Delsarte–Yudin bounds for 28 particles on the sphere S⁴ with the double-Gaussian potential exp(−r²) − 0.5 exp(−3r²)

N = 28 classical particles lie on the unit sphere in ℝ⁵, and r is the chord between two. The energy E sums exp(−r²) − 0.5 exp(−3r²) over all 378 pairs, and E₀ is its minimum. Particles may coincide.

Bounds are rounded outwards (lower ones down, upper ones up). Gaps and the slack on the trial come from the printed bounds.

Write exp(−r²) − 0.5 exp(−3r²) as f(t), with t = x·y = 1 − r²/2. The zonal polynomials of S⁴ are P₁ = t, P₂ = (5t² − 1)/4, P₃ = (7t³ − 3t)/4, P₄ = (21t⁴ − 14t² + 1)/8, P₅ = (33t⁵ − 30t³ + 5t)/8, … By the addition theorem, each structure factor S_k = 1 + (1/14) Σ_pairs P_k(t) is a sum of squares. For h = Σ c_k P_k,
E = 392 c₀ − 14 h(1) + Σ_pairs (f − h) + 14 Σ_(k≥1) c_k S_k,
so E₀ ≥ 392 c₀ − 14 h(1) if h ≤ f and c₁, c₂, … ≥ 0. Numerically f = 0.180 + 0.296 P₁ + 0.168 P₂ + 0.0120 P₃ − 0.0515 P₄ − 0.0501 P₅ − 0.0308 P₆ + … The negative P₄ term rules out h = f.

Linear programs find h, and interval arithmetic proves h ≤ f. The dual optimum (uncertified) gives a particle w partners at each contact point t, and its first negative S_k shows the least degree worth trying next.
degree | t (w) with w ≥ 0.01 | f(t) | lower bound | next S_k ≤ −0.002 (k ≤ 20) | seconds
1 | −0.037 (27) | 0.125 | 47.12 | S₂ = −5.7 | 0.06
2 | −1 (1.4), −0.112 (22.7), 1 (2.9) | 0.018, 0.108, 0.5 | 55.005 | – | 0.04

The best of 300 descents puts the particles on 10 sites, to within r = 0.02: 8 sites holding 3 and 2 sites holding 2. Pairs of sites lie at t = −0.998 (×2), −0.994 (×3), −0.061 (×1), −0.037 (×12), −0.002 (×2), 0.003 (×12), 0.039 (×12), 0.064 (×1). Its S_k start 0.0018, 0.049, 0.19, 8.3, 0.15, 3.8. Its verified energy gives 55.005 ≤ E₀ ≤ 55.466. Random positions average 68.21, so the correlation energy (the amount that the upper bound saves) is 12.74. Relative to the correlation energy, the gap is 66% at degree 1 and 3.6% at 2.

A short certificate is exactly
h = 0.15811 + 0.2408 P₁ + 0.101 P₂,
with h ≤ f proved on 9 subintervals. It has h(1) = 0.49991 against f(1) = 0.5, so E₀ ≥ 54.980. Its slack on the trial is 0.486. From unrounded values, the S_k supply 15.6% of that, including S₂ (14.3%). The table shares out the rest, assigning the trial's pairs to the nearest local minimum of f − h.
t | P₁, P₂ | f | h | pairs | share of slack
−1 | −1, 1 | 0.01831 | 0.01831 | 39 | 1.8%
−0.112 | −0.112, −0.234 | 0.10754 | 0.10747 | 313 | 82.1%
1 | 1, 1 | 0.50000 | 0.49991 | 26 | 0.5%

The same h gives E₀ ≥ 0.079055N² − 0.249955N for every N.
N | lower | trial's sites × occupancy | upper
26 | 46.942 | 6×3 + 4×2 | 47.382
27 | 50.882 | 7×3 + 3×2 | 51.355
28 | 54.980 | 8×3 + 2×2 | 55.466
29 | 59.236 | 9×3 + 1×2 | 59.714
30 | 63.650 | 1×4 + 8×3 + 1×2 | 64.161

Must particles come close? If all pairs have r ≥ r₀, h ≤ f is only needed there, and degree 20 gives E ≥ 55.081 for r₀ = 0.05, E ≥ 55.298 for r₀ = 0.1 and E ≥ 56.042 for r₀ = 0.2. The last exceeds the upper bound, so every ground state has a pair with r < 0.2.